Squares of differential operators for a quartic dispersion

(a) On the line, with p = −i d/dx, let H = p⁴ + 4x⁴ + (1/2)x². Enclose E₀, the infimum of ⟨H⟩.
(b) As in (a), with H = p⁴ + 4x⁴ + x².
(c) As in (a), with H = p⁴ + 4x⁴ + 6x².

Bounds are rounded outwards (lower ones down, upper ones up). Gaps and percentages come from the rounded numbers as printed.

(a) H is real, so take ψ real. Products are reduced by parts: ∫fψψ′ = −½∫f′ψ², ∫fψ′ψ″ = −½∫f′ψ′² and ∫fψψ″ = ∫(½f″ψ² − fψ′²).

The squares
  ‖ψ″ + (2/3)ψ‖² = ⟨p⁴ − (4/3)p² + 4/9⟩
  4‖x²ψ − (1/3)ψ‖² = ⟨4x⁴ − (8/3)x² + 4/9⟩
  (4/3)‖ψ′ + (3/2)xψ‖² = ⟨(4/3)p² + 3x² − 2⟩
  (1/6)‖xψ‖² = ⟨(1/6)x²⟩
add up to ⟨H − 10/9⟩, so E₀ ≥ 10/9 > 1.11.

Mixing xψ′ into the squares does better:
  ‖ψ″ + 2x²ψ + 2xψ′ + ψ‖² = ⟨p⁴ − 4p² + 4x⁴ − 8x² + 3⟩
  4‖ψ′ + (23/16)xψ‖² = ⟨4p² + (529/64)x² − 23/4⟩
  (15/64)‖xψ‖² = ⟨(15/64)x²⟩
These add up to ⟨H − 11/4⟩, so E₀ ≥ 11/4 = 2.75.

The state e^(−3x²/4) has ⟨p⁴⟩ = 27/16, ⟨x⁴⟩ = 1/3 and ⟨x²⟩ = 1/3, so E₀ ≤ 27/16 + 4/3 + 1/6 = 51/16 < 3.19.

The state (1 + x²/2)e^(−x²) has ⟨p⁴⟩ = 105/83, ⟨x⁴⟩ = 537/1328 and ⟨x²⟩ = 127/332, so E₀ ≤ 105/83 + 537/332 + 127/664 = 2041/664 < 3.08.

So 2.75 ≤ E₀ ≤ 3.08, a gap of 11% of the height above the least value of H's Weyl symbol (2.97). Numerically (uncertified) E₀ ≈ 2.971. On the same scale the lower bounds 1.11 and 2.75 miss it by 63% and 7.4%, and the upper bounds 3.19 and 3.08 by 7.4% and 3.7%.

(b) The squares
  ‖ψ″ + (3/4)ψ‖² = ⟨p⁴ − (3/2)p² + 9/16⟩
  4‖x²ψ − (5/16)ψ‖² = ⟨4x⁴ − (5/2)x² + 25/64⟩
  (3/2)‖ψ′ + (3/2)xψ‖² = ⟨(3/2)p² + (27/8)x² − 9/4⟩
  (1/8)‖xψ‖² = ⟨(1/8)x²⟩
add up to ⟨H − 83/64⟩, so E₀ ≥ 83/64 > 1.296.

Mixing xψ′ into the squares does better:
  ‖ψ″ + 2x²ψ + 2xψ′ + ψ‖² = ⟨p⁴ − 4p² + 4x⁴ − 8x² + 3⟩
  4‖ψ′ + (3/2)xψ‖² = ⟨4p² + 9x² − 6⟩
These add up to ⟨H − 3⟩, so E₀ ≥ 3.

The state e^(−3x²/4) has ⟨p⁴⟩ = 27/16, ⟨x⁴⟩ = 1/3 and ⟨x²⟩ = 1/3, so E₀ ≤ 27/16 + 4/3 + 1/3 = 161/48 < 3.355.

The state (1 − x²/6)e^(−x²/2) has ⟨p⁴⟩ = 235/164, ⟨x⁴⟩ = 59/164 and ⟨x²⟩ = 29/82, so E₀ ≤ 235/164 + 59/41 + 29/82 = 529/164 < 3.226.

So 3.000 ≤ E₀ ≤ 3.226, a gap of 7.2% of the height above the least value of H's Weyl symbol (3.15). Numerically (uncertified) E₀ ≈ 3.1463. On the same scale the lower bounds 1.296 and 3.000 miss it by 59% and 4.6%, and the upper bounds 3.355 and 3.226 by 6.6% and 2.5%.

(c) The squares
  ‖ψ″ + ψ‖² = ⟨p⁴ − 2p² + 1⟩
  4‖x²ψ − (1/4)ψ‖² = ⟨4x⁴ − 2x² + 1/4⟩
  2‖ψ′ + 2xψ‖² = ⟨2p² + 8x² − 4⟩
add up to ⟨H − 11/4⟩, so E₀ ≥ 11/4 = 2.75.

Mixing xψ′ into the squares does better:
  ‖ψ″ + 2x²ψ + 2xψ′ + (4/3)ψ‖² = ⟨p⁴ − (14/3)p² + 4x⁴ − (20/3)x² + 28/9⟩
  (14/3)‖ψ′ + (23/14)xψ‖² = ⟨(14/3)p² + (529/42)x² − 23/3⟩
  (1/14)‖xψ‖² = ⟨(1/14)x²⟩
These add up to ⟨H − 41/9⟩, so E₀ ≥ 41/9 > 4.555.

The state e^(−3x²/4) has ⟨p⁴⟩ = 27/16, ⟨x⁴⟩ = 1/3 and ⟨x²⟩ = 1/3, so E₀ ≤ 27/16 + 4/3 + 2 = 241/48 < 5.021.

The state (1 − x²/5)e^(−3x²/5) has ⟨p⁴⟩ = 423/205, ⟨x⁴⟩ = 1475/5904 and ⟨x²⟩ = 145/492, so E₀ ≤ 423/205 + 1475/1476 + 145/82 = 35653/7380 < 4.832.

So 4.555 ≤ E₀ ≤ 4.832, a gap of 5.8% of the height above the least value of H's Weyl symbol (4.77). Numerically (uncertified) E₀ ≈ 4.7652. On the same scale the lower bounds 2.750 and 4.555 miss it by 42% and 4.4%, and the upper bounds 5.021 and 4.832 by 5.4% and 1.4%.